What does it cost to align the spins of Ni¹²⁺?

Ni¹²⁺ (sulfur-like nickel) has 16 electrons and a fixed nucleus, with H = Σᵢ(−½∇ᵢ² − 28/rᵢ) + W (continuum, nonrelativistic, atomic units), where W sums 1/rᵢⱼ over 120 pairs. Bound the lowest energy E(S) at total spin S = 0, 1, 2, 3, 4, 5, 6, 7 and 8, and compare it with the ground state's, E₀.

Bounds, including those on the percentage cost of full polarization, are rounded outwards (lower ones down, upper ones up). Gaps and percentages come from the printed numbers.

The Hartree–Fock determinant [Ne] 3s² 3p⁴ ³P gives E₀ ≤ −1445.4. A multiplet of spin S or more has a component with 8 + S electrons up and 8 − S down, which fill levels separately. Without W, shell n holds n² of each at −392/n²:

S | up, by shell | down, by shell | Σ 1/(2n²) | E(S) ≥
0 | 1 + 4 + 3 | 1 + 4 + 3 | 7/3 | −1829.4
1 | 1 + 4 + 4 | 1 + 4 + 2 | 7/3 | −1829.4
2 | 1 + 4 + 5 | 1 + 4 + 1 | 7/3 | −1829.4
3 | 1 + 4 + 6 | 1 + 4 | 7/3 | −1829.4
4 | 1 + 4 + 7 | 1 + 3 | 163/72 | −1774.9
5 | 1 + 4 + 8 | 1 + 2 | 79/36 | −1720.5
6 | 1 + 4 + 9 | 1 + 1 | 17/8 | −1666.0
7 | 1 + 4 + 9 + 1 | 1 | 65/32 | −1592.5
8 | 1 + 4 + 9 + 2 | 0 | 25/16 | −1225.0

This already excludes S = 8 for the ground state. Smearing the 16 electrons to Gaussians of width s lowers their repulsion, and their difference from a screening charge (charges q shaped like exp(−r²/a²)) has a positive Coulomb energy. Dropping that square gives Onsager's inequality W ≥ Σᵢu(rᵢ) − D, with u(r) = maxₛ[Σq erf(r/√(a² + s²))/r − 1/(√(2π)s)] and D = ΣΣqq′/√(π(a² + a′²)). That leaves independent electrons, whose lowest levels we add up. In −½∇² − 28/r + u with no condition on the spin, (q, a) = (2, 0.057), (6.8, 0.18), (7.1, 0.56) gives D ≤ 368.76 and, per electron, the lower bounds 1s² −320.54, 2s² −51.62, 2p⁶ −47.56, 3s² −16.25, 3p⁴ −14.90, so E₀ ≥ −1121.78 − 368.76 ≥ −1490.6.

Refitting the screening for each S, and taking a determinant of that spin, brackets each excitation energy:

S | determinant | E(S) ≤ | E(S) ≥ | E(S) − E₀
0 | [Ne] 3s² 3p⁴ | −1445.3 | −1490.6 | 0 to 45.3
1 | [Ne] 3s² 3p⁴ | −1445.4 | −1490.6 | 0 to 45.2
2 | [Ne] 3s² 3p³ 3d | −1443.5 | −1488.3 | 0 to 47.1
3 | [Ne] 3s 3p³ 3d² | −1440.6 | −1484.7 | 0 to 50.0
4 | 1s² 2s² 2p⁵ 3s 3p³ 3d³ | −1407.7 | −1449.1 | 0 to 82.9
5 | 1s² 2s² 2p⁴ 3s 3p³ 3d⁴ | −1373.8 | −1412.2 | 33.2 to 116.8
6 | 1s² 2s² 2p³ 3s 3p³ 3d⁵ | −1338.8 | −1374.1 | 71.3 to 151.8
7 | 1s² 2s 2p³ 3s 3p³ 3d⁵ 4s | −1294.0 | −1325.4 | 120.0 to 196.6
8 | 1s 2s 2p³ 3s 3p³ 3d⁵ 4s 4p | −972.9 | −994.6 | 450.8 to 517.7

Here are the certificates for four of these rows. For S = 4, (q, a) = (1.9, 0.058), (6.1, 0.18), (7.9, 0.54) and D ≤ 349.28 (the unrounded sum of self-energies near 24.8, 82.5, 46.1 and cross terms near 69.2, 31.2, 95.5). For S = 5, (q, a) = (1.9, 0.058), (5.3, 0.18), (8.7, 0.53) and D ≤ 332.09 (the unrounded sum of self-energies near 24.8, 62.3, 57.0 and cross terms near 60.1, 35.0, 93.0). For S = 7, (q, a) = (1.6, 0.056), (3.1, 0.15), (7.6, 0.42), (3.7, 0.84) and D ≤ 289.00 (the unrounded sum of self-energies near 18.2, 25.6, 54.9, 6.50 and cross terms near 35.0, 32.4, 7.93, 59.6, 15.2, 33.8). For S = 8, (q, a) = (1.2, 0.077), (3.2, 0.18), (8.2, 0.45), (3.3, 1) and D ≤ 245.69 (the unrounded sum of self-energies near 7.46, 22.7, 59.6, 4.34 and cross terms near 22.1, 24.3, 4.46, 61.1, 11.7, 27.8). Lower bounds on the filled levels:

subshell | S = 4 | S = 5 | S = 7 | S = 8
1s | 1↑ 1↓ −323.98 | 1↑ 1↓ −326.67 | 1↑ 1↓ −333.27 | 1↑ −343.78
2s | 1↑ 1↓ −52.87 | 1↑ 1↓ −54.16 | 1↑ −57.62 | 1↑ −61.06
2p | 3↑ 2↓ −49.09 | 3↑ 1↓ −50.62 | 3↑ −54.60 | 3↑ −58.76
3s | 1↑ −16.47 | 1↑ −16.74 | 1↑ −17.82 | 1↑ −18.94
3p | 3↑ −15.15 | 3↑ −15.45 | 3↑ −16.62 | 3↑ −17.85
3d | 3↑ −12.90 | 4↑ −13.22 | 5↑ −14.51 | 5↑ −15.73
4s | empty | empty | 1↑ −8.12 | 1↑ −8.52
4p | empty | empty | empty | 1↑ −8.07

So E(4) ≥ −1099.77 − 349.28 ≥ −1449.1, E(5) ≥ −1080.11 − 332.09 ≥ −1412.2, E(7) ≥ −1036.31 − 289.00 ≥ −1325.4 and E(8) ≥ −748.85 − 245.69 ≥ −994.6. As −1412.2 > −1445.4, every ground state of Ni¹²⁺ has S ≤ 4. S = 4 is not excluded: its determinant is 37.7 above the best one, but its gap is 41.4. Between neighbouring rows the bounds prove E(6) < E(7) and E(7) < E(8).

Each gap, split by evaluating the steps in the determinant, against its exchange energy X (uncertified):

S | gap | smearing loss | dropped square | the rest | X | gap/X
0 | 45.3 | 20.4 | 24.3 | 0.6 | 51.1 | 0.89
1 | 45.2 | 20.3 | 24.2 | 0.7 | 51.3 | 0.88
2 | 44.8 | 20.3 | 23.8 | 0.7 | 51.6 | 0.87
3 | 44.1 | 19.9 | 23.5 | 0.7 | 52.3 | 0.84
4 | 41.4 | 18.7 | 22.2 | 0.5 | 50.7 | 0.82
5 | 38.4 | 17.2 | 20.7 | 0.5 | 49.6 | 0.77
6 | 35.3 | 15.8 | 19.0 | 0.5 | 49.0 | 0.72
7 | 31.4 | 13.9 | 17.0 | 0.5 | 48.2 | 0.65
8 | 21.7 | 8.1 | 13.2 | 0.4 | 41.8 | 0.52

From S = 0 to 8 the antiparallel pairs, which no Fermi hole keeps apart, go from 64 to 0, and the smearing loss from 40% to 19% of X. Full polarization costs between 31.1% and 34.8% of the total binding energy.